Local energies for Rydberg atoms with blockade on a graph of six sites and eight bonds

The bonds ⟨ij⟩ are 1–2, 2–3, 2–4, 2–5, 2–6, 4–5, 4–6, 5–6. Each atom is 0 or 1 (excited, at energy δ), and bonded atoms are never both excited. Each allowed flip has amplitude −g. Enclose the lowest eigenvalue E₀ for
  (a) g = 1; δ = 2
  (b) g = 1 on sites 1, 3 and 2 elsewhere; δ = −6 on sites 1, 2, 3 and 0 elsewhere

Bounds are rounded outwards (lower ones down, upper ones up). Percentages come from the rounded numbers as printed.

(a) No off-diagonal element is positive, so by Perron–Frobenius some ground state is nonnegative and has every symmetry. Up to the site permutations (4 5 6), (1 3) and (4 5), the amplitudes (with their weights) are ψ₁ on 000000 (1), ψ₂ on 100000 (2), ψ₃ on 010000 (1), ψ₄ on 000100 (3), ψ₅ on 101000 (1), ψ₆ on 100100 (6), ψ₇ on 101100 (3). The weight w counts the configurations that share an amplitude. H is symmetric for the squared norm Σ wψ², and ⟨H⟩ = Σ wψ(Hψ)/Σ wψ². On the amplitudes, H acts as
  (Hψ)₁ = −2ψ₂ − ψ₃ − 3ψ₄
  (Hψ)₂ = −ψ₁ + 2ψ₂ − ψ₅ − 3ψ₆
  (Hψ)₃ = −ψ₁ + 2ψ₃
  (Hψ)₄ = −ψ₁ + 2ψ₄ − 2ψ₆
  (Hψ)₅ = −2ψ₂ + 4ψ₅ − 3ψ₇
  (Hψ)₆ = −ψ₂ − ψ₄ + 4ψ₆ − ψ₇
  (Hψ)₇ = −ψ₅ − 2ψ₆ + 6ψ₇
The row sums are −6, −3, 1, −1, −1, 1, 3, so E₀ ≥ −6 (Gershgorin).

For any positive ψ, the lowest level is a weighted average of the entry-by-entry ratios Hψ/ψ, as the overlap of ψ with that nonnegative ground state shows. So the least ratio is a lower bound (Barta), while ⟨H⟩ is an upper bound. ψ = (6, 3, 2, 2, 2, 1, 1) gives Hψ = (−14, −5, −2, −4, −1, −2, 2), with ratios of about −2.33, −1.67, −1, −2, −0.5, −2, 2. The least gives E₀ ≥ −7/3 ≥ −2.3334, and ⟨H⟩ = (−84 − 30 − 4 − 24 − 2 − 12 + 6)/(36 + 18 + 4 + 12 + 4 + 6 + 3) = −150/83 ≤ −1.8072.

ψ = (15, 6, 4, 5, 3, 2, 1) gives Hψ = (−31, −12, −7, −9, −3, −4, −1), with ratios of about −2.07, −2, −1.75, −1.8, −1, −2, −1. The least gives E₀ ≥ −31/15 ≥ −2.0667, and ⟨H⟩ = (−465 − 144 − 28 − 135 − 9 − 48 − 3)/(225 + 72 + 16 + 75 + 9 + 24 + 3) = −104/53 ≤ −1.9622.

ψ = (31, 12, 8, 10, 5, 4, 2) gives Hψ = (−62, −24, −15, −19, −10, −8, −1), with ratios −2, −2, −1.875, −1.9, −2, −2, −0.5. The least gives E₀ ≥ −2, and ⟨H⟩ = (−1922 − 576 − 120 − 570 − 50 − 192 − 6)/(961 + 288 + 64 + 300 + 25 + 96 + 12) = −1718/873 ≤ −1.9679.

Hence −2 ≤ E₀ ≤ −1.9679, a gap of 1.6% of the trial energy's depth below the best unsymmetrized configuration (at 0). Numerically (uncertified) E₀ ≈ −1.9703, so the lower bound has 93% of the slack.

(b) Now
  (Hψ)₁ = −2ψ₂ − 2ψ₃ − 6ψ₄
  (Hψ)₂ = −ψ₁ − 6ψ₂ − ψ₅ − 6ψ₆
  (Hψ)₃ = −2ψ₁ − 6ψ₃
  (Hψ)₄ = −2ψ₁ − 2ψ₆
  (Hψ)₅ = −2ψ₂ − 12ψ₅ − 6ψ₇
  (Hψ)₆ = −2ψ₂ − ψ₄ − 6ψ₆ − ψ₇
  (Hψ)₇ = −2ψ₅ − 2ψ₆ − 12ψ₇
The row sums are −10, −14, −8, −4, −20, −10, −16, so E₀ ≥ −20.

ψ = (1, 2, 1, 1, 5, 1, 3) gives Hψ = (−12, −24, −8, −4, −82, −14, −48), with ratios −12, −12, −8, −4, −16.4, −14, −16. The least gives E₀ ≥ −82/5 = −16.4, and ⟨H⟩ = (−12 − 96 − 8 − 12 − 410 − 84 − 432)/(1 + 8 + 1 + 3 + 25 + 6 + 27) = −1054/71 ≤ −14.8450.

ψ = (1, 2, 1, 1, 7, 1, 4) gives Hψ = (−12, −26, −8, −4, −112, −15, −64), with ratios −12, −13, −8, −4, −16, −15, −16. The least gives E₀ ≥ −16, and ⟨H⟩ = (−12 − 104 − 8 − 12 − 784 − 90 − 768)/(1 + 8 + 1 + 3 + 49 + 6 + 48) = −889/58 ≤ −15.3275.

ψ = (3, 12, 1, 2, 71, 7, 41) gives Hψ = (−38, −188, −12, −20, −1122, −109, −648), with ratios of about −12.67, −15.67, −12, −10, −15.80, −15.57, −15.80. The least gives E₀ ≥ −648/41 ≥ −15.8049, and ⟨H⟩ = (−114 − 4512 − 12 − 120 − 79662 − 4578 − 79704)/(9 + 288 + 1 + 12 + 5041 + 294 + 5043) ≤ −15.7842.

Hence −15.8049 ≤ E₀ ≤ −15.7842, a gap of 0.55% of the trial energy's depth below the best unsymmetrized configuration (at −12). Numerically E₀ ≈ −15.7888, so the lower bound has 78% of the slack.